Spin conditions in density-matrix bounds: m-benzyne (C₆H₄), (8e, 8o)

The model geometry, chosen for the triplet, is planar C2v, with these bond lengths in Å: C1–C2, C2–C3 1.38; C1–C6, C3–C4 1.38; C4–C5, C5–C6 1.40; C2–H1 1.09; C4–H2, C6–H4 1.09; C5–H3 1.09. Angles: C3–C4–C5 117°, C6–C5–C4 121°, H2–C4–C5 121°. H is the Coulomb Hamiltonian of 8 electrons in the 8 natural orbitals of a CASSCF/cc-pVDZ solution, averaged equally over ³B₂ and ¹A₁, with 16 inner orbitals (10 a₁, 6 b₂) kept full. This finite model is defined by its integrals in double precision, and its lower bounds say nothing about the continuum.

Orbitals (C2v labels; main atomic weights):
1 (b₁): π(C–C); C4/C6 2p 35%, C1/C3 2p 31%, C5 2p 19%
2 (b₁): π(C–C); C2 2p 36%, C5 2p 30%, C1/C3 2p 18%
3 (a₂): π(C3–C4, C1–C6); C4/C6 2p 52%, C1/C3 2p 47%
4 (a₁): nonbonding; C1/C3 2p 71%, C1/C3 2s 23%
5 (b₂): nonbonding; C1/C3 2p 84%, C1/C3 2s 10%
6 (a₂): π*(C3–C4, C1–C6); C1/C3 2p 52%, C4/C6 2p 47%
7 (b₁): π*(C–C); C2 2p 34%, C5 2p 32%, C1/C3 2p 19%
8 (b₁): π*(C–C); C4/C6 2p 35%, C1/C3 2p 32%, C5 2p 18%

The determinant Φ with occupations |22211000⟩ and unpaired spins up lies at −229.4103 hartree. E is H's lowest triplet eigenvalue, in millihartree (mEh) from there, and −E will be called the correlation energy. How much does each way of imposing the spin tighten the lower bound, and can the bounds order the triplet and the singlet of this H?

Energy bounds are rounded outwards (lower ones down, upper ones up). The gaps and percentages that follow come from the printed numbers.

⟨H⟩ is linear in the one- and two-electron density matrices (the moments), so its minimum under conditions that every state obeys is a lower bound, here certified in interval arithmetic. The minimizing moments are called the optimum. With annihilators a, occupations n = a†a and their total N, ⟨B†B⟩ ≥ 0 for any linear combination B of monomials aa (D), a†a† (Q) or a†a (G). For aaa (T1) or a†aa (T2), the three-electron terms cancel in ⟨B†B + BB†⟩ ≥ 0. T2′ is ⟨B†B + CC†⟩ ≥ 0, where C is of type a†aa and B adds single annihilators to it.

Full CI (604 ³B₂ functions) gives a state Ψ with the leading weights |22211000⟩ 0.863, |21111110⟩ 0.031, |22011200⟩ 0.021, |20211020⟩ 0.021, |22111100⟩ 0.013, |12111101⟩ 0.013 and occupations 1.958, 1.896, 1.886, 1.001, 0.999, 0.115, 0.106, 0.040. Ψ proves E ≤ −79.175 and is numerically exact, so a lower bound's gap to that is its own slack. The lowest singlet (¹A₁, led by |22220000⟩ 0.656, |22202000⟩ 0.218) is at most −98.623, the lowest quintet (⁵B₂, led by |22111100⟩ 0.514, |21211010⟩ 0.346) is at most 63.7 and the lowest septet (⁷B₂, led by |21111110⟩ 0.834, |12111101⟩ 0.075) is at most 245.0.

With only ⟨X(N − 8)⟩ = 0, for X = 1 or a†a, every spin is admitted, so the singlet caps the bound at −98.623. ⟨X(S_z − 1)⟩ = 0 admits every S ≥ 1. ⟨S²⟩ = 2 on spin-averaged moments admits mixtures, such as 2/3 singlet and 1/3 quintet (2/3×0 + 1/3×6 = 2). Those trial states give 2/3×(−98.623) + 1/3×63.7 ≈ −44.5, which is above E, so this mixture does no harm. One can also fix ⟨S²⟩ together with any S_z of the triplet. In the top component, S_z = 1, which is Ψ's and has 5 ↑ and 3 ↓ electrons, ⟨S₋S₊⟩ = 2 − 1×2 = 0, so ⟨XS₊⟩ = 0 as well.

Lower bounds on E, with gaps over the correlation energy (– was not run):
imposed | moments | DQG | DQG+T1 | DQG+T1+T2′ | seconds | ⟨S²⟩ at DQG
no spin | 337 | −127.3 (61%) | −111.4 (41%) | −101.0 (28%) | 0.4/0.8/4.1 | 0.11
S², averaged | 337 | −109.5 (38%) | −88.76 (12%) | −81.65 (3.1%) | 0.4/0.7/4.3 | 2.00
S_z = 1 alone | 840 | −93.59 (18%) | −84.37 (6.6%) | – | 1.6/3.2 | 2.01
S², S_z = 0 | 840 | −109.5 (38%) | −88.52 (12%) | – | 1.5/2.8 | 2.00
S², S_z = 1, S₊ | 840 | −93.41 (18%) | −84.27 (6.4%) | −79.875 (0.88%) | 1.5/3.2/18 | 2.00

The top component closes 53% of the averaged DQG gap. In a true triplet, the projection theorem gives that component's n↑, n↓ = n/2 ± 1/2 ⟨s·S⟩ for an orbital with occupation n and spin s. At the DQG optima (uncertified):
orbital | n↑, n↓ in Ψ | top component | averaged n | averaged ⟨s·S⟩ | implied n↑, n↓
1 | 0.980, 0.978 | 0.975, 0.972 | 1.938 | 0.006 | 0.972, 0.966
2 | 0.949, 0.948 | 0.946, 0.933 | 1.848 | 0.102 | 0.975, 0.873
3 | 0.949, 0.937 | 0.945, 0.924 | 1.834 | 0.099 | 0.967, 0.868
4 | 0.993, 0.009 | 0.988, 0.028 | 1.210 | 0.794 | 1.002, 0.208
5 | 0.992, 0.006 | 0.977, 0.010 | 0.806 | 0.826 | 0.816, −0.010
6 | 0.064, 0.051 | 0.075, 0.054 | 0.157 | 0.080 | 0.119, 0.039
7 | 0.054, 0.052 | 0.068, 0.055 | 0.147 | 0.092 | 0.120, 0.028
8 | 0.021, 0.019 | 0.028, 0.024 | 0.060 | 0.003 | 0.032, 0.029
No triplet has n₄↑ = 1.002 or n₅↓ = −0.010.

With S_z = 1 alone, the DQG optimum breaks ⟨XS₊⟩ = 0 for X = a†₈↓a₈↑.
term of XS₊ | Ψ | that optimum
a†₁↑a†₈↓a₈↑a₁↓ | 0.004 | 0.006
a†₂↑a†₈↓a₈↑a₂↓ | −0.003 | −0.004
a†₃↑a†₈↓a₈↑a₃↓ | −0.003 | −0.005
a†₄↑a†₈↓a₈↑a₄↓ | −0.001 | −0.001
a†₅↑a†₈↓a₈↑a₅↓ | −0.001 | −0.001
a†₆↑a†₈↓a₈↑a₆↓ | −0.006 | −0.006
a†₇↑a†₈↓a₈↑a₇↓ | −0.006 | −0.005
n₈↓ − n₈↑n₈↓ | 0.014 | 0.008
sum | −0.002 (0 before rounding) | −0.008

Even in the top component, the DQG optimum violates T1, for example on orbitals 1, 2 [π(C–C)], 3 [π(C3–C4, C1–C6)], 6 [π*(C3–C4, C1–C6)] and 7 [π*(C–C)]. Take B₁ = a₃↓a₂↓a₁↓ and B₂ = a₇↓a₆↓a₁↓ (braces are anticommutators).
rounded mean of | Ψ | DQG
{B₁†, B₁} = n₁↓n₂↓n₃↓ + (1−n₁↓)(1−n₂↓)(1−n₃↓) = 1 − n₁↓ − n₂↓ − n₃↓ + n₁↓n₂↓ + n₁↓n₃↓ + n₂↓n₃↓ | 0.875 | 0.886
{B₂†, B₂} = n₁↓n₆↓n₇↓ + (1−n₁↓)(1−n₆↓)(1−n₇↓) | 0.015 | −0.001
{B₁†, B₂} = [n₁↓ + (1−n₁↓)]a†₂↓a†₃↓a₇↓a₆↓ = a†₂↓a†₃↓a₇↓a₆↓ | −0.076 | −0.088
The last column's −0.001 for B₂ is already impossible, and the cross term makes it worse. For B = B₁ + 7B₂, ⟨B†B + BB†⟩ = 0.886 − 49×0.001 − 14×0.088 = −0.395, against 0.546 in Ψ. Alone, this 2×2 block gives E ≥ −93.29, closing 0.8% of the gap.

There too, the DQG optimum violates T2, for example on orbitals 2 [π(C–C)], 6 [π*(C3–C4, C1–C6)] and 8 [π*(C–C)]. For B = a†₆↓a₈↑a₂↑, {B†, B} = n₂↑(1−n₆↓)n₈↑ + (1−n₂↑)n₆↓(1−n₈↑) = n₆↓ − n₂↑n₆↓ + n₂↑n₈↑ − n₆↓n₈↑ has the mean 0.010 in Ψ, but −0.009 in that optimum. Alone, this inequality gives E ≥ −93.31, closing 0.7% of the gap.

With averaged moments, the DQG optimum violates T1, for example on orbitals 2 [π(C–C)], 4 [nonbonding] and 7 [π*(C–C)]. Take B₁ = a₇↓a₄↑a₂↑ and B₂ = a₇↑a₄↓a₂↑.
rounded mean of | averaged Ψ | DQG
{B₁†, B₁} = n₂↑n₄↑n₇↓ + (1−n₂↑)(1−n₄↑)(1−n₇↓) = 1 − n₂↑ − n₄↑ − n₇↓ + n₂↑n₄↑ + n₂↑n₇↓ + n₄↑n₇↓ | 0.013 | 0.011
{B₂†, B₂} = n₂↑n₄↓n₇↑ + (1−n₂↑)(1−n₄↓)(1−n₇↑) | 0.020 | 0.004
{B₁†, B₂} = [n₂↑ + (1−n₂↑)]a†₄↑a†₇↓a₇↑a₄↓ = a†₄↑a†₇↓a₇↑a₄↓ | −0.002 | 0.022
In the last column the cross term's size exceeds the Cauchy–Schwarz limit √(0.011×0.004) = 0.007. For B = B₁ − B₂, ⟨B†B + BB†⟩ = 0.011 + 0.004 − 2×0.022 = −0.029, against 0.037 in the averaged Ψ.

The singlet is bounded with averaged moments and ⟨S²⟩ = 0. With the top component's bounds and the two trial energies, that encloses its height above the triplet.
conditions | singlet ≥ | at least | at most
DQG | −125.9 | −125.9 − (−79.175) = −46.725 | −98.623 − (−93.41) = −5.213
DQG+T1 | −110.79 | −110.79 − (−79.175) = −31.615 | −98.623 − (−84.27) = −14.353
DQG+T1+T2′ | −100.92 | −100.92 − (−79.175) = −21.745 | −98.623 − (−79.875) = −18.748
DQG proves that the singlet is the lower of the two in these orbitals, and the last rung pins the splitting to a width of 2.997, or 15% of the trial energies' difference.